A sum of squares for a Heisenberg magnet on a graph of eight sites and twelve bonds

Site i has spin sᵢ and spin vector Sᵢ (ħ = 1). Enclose the lowest eigenvalue E₀ of
  (a) H = S₁·S₂ + S₂·S₃ + S₂·S₄ + S₂·S₅ + S₃·S₄ + S₃·S₅ + S₄·S₆ + S₄·S₇ + S₅·S₆ + S₅·S₇ + S₆·S₇ + S₇·S₈, with all spins 1/2
  (b) H = 5S₁·S₂ + 3S₂·S₃ + 3S₂·S₄ + 3S₂·S₅ + 3S₃·S₄ + 3S₃·S₅ + 3S₄·S₆ + 3S₄·S₇ + 3S₅·S₆ + 3S₅·S₇ + 3S₆·S₇ + 5S₇·S₈, with all spins 1/2

Bounds are rounded outwards (lower ones down, upper ones up). Percentages come from the rounded numbers as printed.

(a) The aim is to write the energy as a constant plus squares A†A, whose means cannot be negative. Write [i j] for 4Sᵢ·Sⱼ. For spins ½, [i j]² = 3 − 2[i j] and [i j][j k] + [j k][i j] = 2[i k]. H is unchanged by the site permutations (4 5) and (1 8)(2 7)(3 6). Average the ground state over the group that these generate, and write ≃ between operators that then have equal means. Let K = 4H ≃ 2[1 2] + 2[2 3] + 4[2 4] + 4[3 4], and take
  A₁ = 8 + 2[1 2] + 2[2 3] + 2[2 4] + [2 5] − [3 6]
    A₁² = 106 + 24[1 2] + 24[2 3] + 24[2 4] + 14[2 5] − 18[3 6] + 8[1 3] + 8[1 4] + 4[1 5] − 4[1 2][3 6] + 8[3 4] + 4[3 5] − 4[2 6] + 4[4 5] − 4[2 4][3 6] − 2[2 5][3 6] ≃ 106 + 24[1 2] + 24[2 3] + 38[2 4] − 18[3 6] + 8[1 3] + 12[1 4] − 4[1 2][3 6] + 12[3 4] − 4[2 6] + 4[4 5] − 6[2 4][3 6]
  A₂ = 9 + [2 4] + 2[3 4] + 2[3 6] + 2[4 6] + 2[4 7]
    A₂² = 132 + 16[2 4] + 36[3 4] + 36[3 6] + 36[4 6] + 28[4 7] + 4[2 3] + 4[2 4][3 6] + 4[2 6] + 4[2 7] + 8[3 7] + 8[3 6][4 7] + 8[6 7] ≃ 132 + 44[2 4] + 72[3 4] + 36[3 6] + 12[2 3] + 12[2 4][3 6] + 12[2 6] + 4[2 7]
  A₃ = 2[1 3] + [1 4] + 2[1 5]
    A₃² = 27 − 8[1 3] + 4[3 4] + 8[3 5] − 2[1 4] + 4[4 5] − 8[1 5] ≃ 27 − 8[1 3] + 12[3 4] − 10[1 4] + 4[4 5]
Let W = 2A₁² + A₂² + 2A₃², and compare it with the energy term by term:
operator | coefficient in W | in 30K
[1 2] | 2·24 = 48 | 60
[2 3] | 2·24 + 12 = 60 | 60
[2 4] | 2·38 + 44 = 120 | 120
[3 4] | 2·12 + 72 + 2·12 = 120 | 120
[3 6] | 2·(−18) + 36 = 0 | 0
[1 3] | 2·8 + 2·(−8) = 0 | 0
[1 4] | 2·12 + 2·(−10) = 4 | 0
[1 2][3 6] | 2·(−4) = −8 | 0
[2 6] | 2·(−4) + 12 = 4 | 0
[4 5] | 2·4 + 2·4 = 16 | 0
[2 4][3 6] | 2·(−6) + 12 = 0 | 0
[2 7] | 4 | 0
1 | 2·106 + 132 + 2·27 = 398 | 0
So 30K ≃ W − 398 + 12[1 2] − 4[1 4] + 8[1 2][3 6] − 4[2 6] − 16[4 5] − 4[2 7]. As ⟨W⟩ ≥ 0 and each bracket is −3 or 1, 4E₀ ≥ (−398 − 36 − 4 − 24 − 4 − 16 − 4)/30 = −81/5 = −16.2.

For an upper bound, take 3a + 2b − c − d, where a = (1,2)(3,4)(5,6)(7,8), b = (1,2)(3,5)(4,6)(7,8), c = (1,2)(3,8)(4,6)(5,7), d = (1,6)(2,4)(3,5)(7,8) are products of singlets (↑↓ − ↓↑)/√2. Between two of them, Sᵢ·Sⱼ is −3/4 or 3/4 times the overlap if their bonds link i to j in an odd or even number of steps, and otherwise 0. So
  ⟨a|H|a⟩ = (3/4)(−1 − 1 − 1 − 1) = −3
  ⟨a|b⟩ = 1/2, ⟨a|H|b⟩ = (3/8)(−1 − 1 − 1 − 1 − 1 − 1) = −9/4
  ⟨a|c⟩ = −1/4, ⟨a|H|c⟩ = (−3/16)(−1 − 1 − 1 − 1 − 1 − 1 − 1 + 1 − 1) = 21/16
  ⟨a|d⟩ = −1/4, ⟨a|H|d⟩ = (−3/16)(−1 + 1 − 1 − 1 − 1 − 1 − 1 − 1 − 1) = 21/16
  ⟨b|H|b⟩ = (3/4)(−1 − 1 − 1 − 1) = −3
  ⟨b|c⟩ = −1/2, ⟨b|H|c⟩ = (−3/8)(−1 − 1 − 1 − 1 − 1) = 15/8
  ⟨b|d⟩ = −1/2, ⟨b|H|d⟩ = (−3/8)(−1 − 1 − 1 − 1 − 1) = 15/8
  ⟨c|H|c⟩ = (3/4)(−1 − 1 − 1) = −9/4
  ⟨c|d⟩ = 1/4, ⟨c|H|d⟩ = (3/16)(−1 − 1 − 1 − 1 − 1 − 1) = −9/8
  ⟨d|H|d⟩ = (3/4)(−1 − 1 − 1) = −9/4
and ⟨H⟩ = [9·(−3) + 12·(−9/4) − 6·(21/16) − 6·(21/16) + 4·(−3) − 4·(15/8) − 4·(15/8) − 9/4 + 2·(−9/8) − 9/4]/[9 + 12·(1/2) − 6·(−1/4) − 6·(−1/4) + 4 − 4·(−1/2) − 4·(−1/2) + 1 + 2·(1/4) + 1] = −69/19 ≤ −3.6315.

Hence −4.05 ≤ E₀ ≤ −3.6315, a gap of 12% of the trial energy's depth below the spectrum's mean (at 0). Numerically (uncertified) E₀ ≈ −3.7202, so the lower bound has 79% of the slack.

(b) Average as before. Let K = 4H ≃ 10[1 2] + 6[2 3] + 12[2 4] + 12[3 4], and take
  A₁ = 7 + 2[1 2] + [2 3] + [2 4] + [2 5]
    A₁² = 70 + 20[1 2] + 12[2 3] + 12[2 4] + 12[2 5] + 4[1 3] + 4[1 4] + 4[1 5] + 2[3 4] + 2[3 5] + 2[4 5] ≃ 70 + 20[1 2] + 12[2 3] + 24[2 4] + 4[1 3] + 8[1 4] + 4[3 4] + 2[4 5]
  A₂ = 2[1 3] + [1 5] + [3 6]
    A₂² = 18 − 8[1 3] + 4[3 5] + 4[1 6] − 2[1 5] + 2[1 5][3 6] − 2[3 6] ≃ 18 − 8[1 3] + 4[3 4] + 4[1 6] − 2[1 4] + 2[1 4][3 6] − 2[3 6]
  A₃ = 8 + 2[3 4] + [3 6] + 2[4 6] − [4 8]
    A₃² = 94 + 28[3 4] + 22[3 6] + 28[4 6] − 18[4 8] − 4[3 8] − 2[3 6][4 8] − 4[6 8] ≃ 94 + 56[3 4] + 22[3 6] − 18[1 4] − 4[1 6] − 2[1 4][3 6] − 4[1 3]
Let W = 3A₁² + A₂² + A₃²:
operator | in W | in 6K
[1 2] | 3·20 = 60 | 60
[2 3] | 3·12 = 36 | 36
[2 4] | 3·24 = 72 | 72
[3 4] | 3·4 + 4 + 56 = 72 | 72
[1 3] | 3·4 − 8 − 4 = 0 | 0
[1 4] | 3·8 − 2 − 18 = 4 | 0
[4 5] | 3·2 = 6 | 0
[1 6] | 4 − 4 = 0 | 0
[1 4][3 6] | 2 − 2 = 0 | 0
[3 6] | −2 + 22 = 20 | 0
1 | 3·70 + 18 + 94 = 322 | 0
So 6K ≃ W − 322 − 4[1 4] − 6[4 5] − 20[3 6]. Thus 4E₀ ≥ (−322 − 4 − 6 − 20)/6 = −176/3 ≥ −58.6667.

For an upper bound, take the state with
  S₃ + S₆ (spin 1) and S₄ + S₅ (spin 1) coupled to spin 0, with scalar product −2
  the singlets S₁·S₂ = S₇·S₈ = −3/4
In a group of sites at its largest spin p, Sᵢ acts as sᵢ/p times the group's spin, and an inner bond gives sᵢsⱼ. A bond between separate factors of the state gives ⟨Sᵢᶻ⟩⟨Sⱼᶻ⟩. This gives ⟨H⟩ = 5·(−3/4) + 3·(−1/2) + 3·(−1/2) + 3·(−1/2) + 3·(−1/2) + 5·(−3/4) = −27/2 = −13.5.

Hence −14.6667 ≤ E₀ ≤ −13.5, a gap of 8.6% of the trial energy's depth below the spectrum's mean (at 0). Numerically E₀ ≈ −13.9713, so the lower bound has 60% of the slack.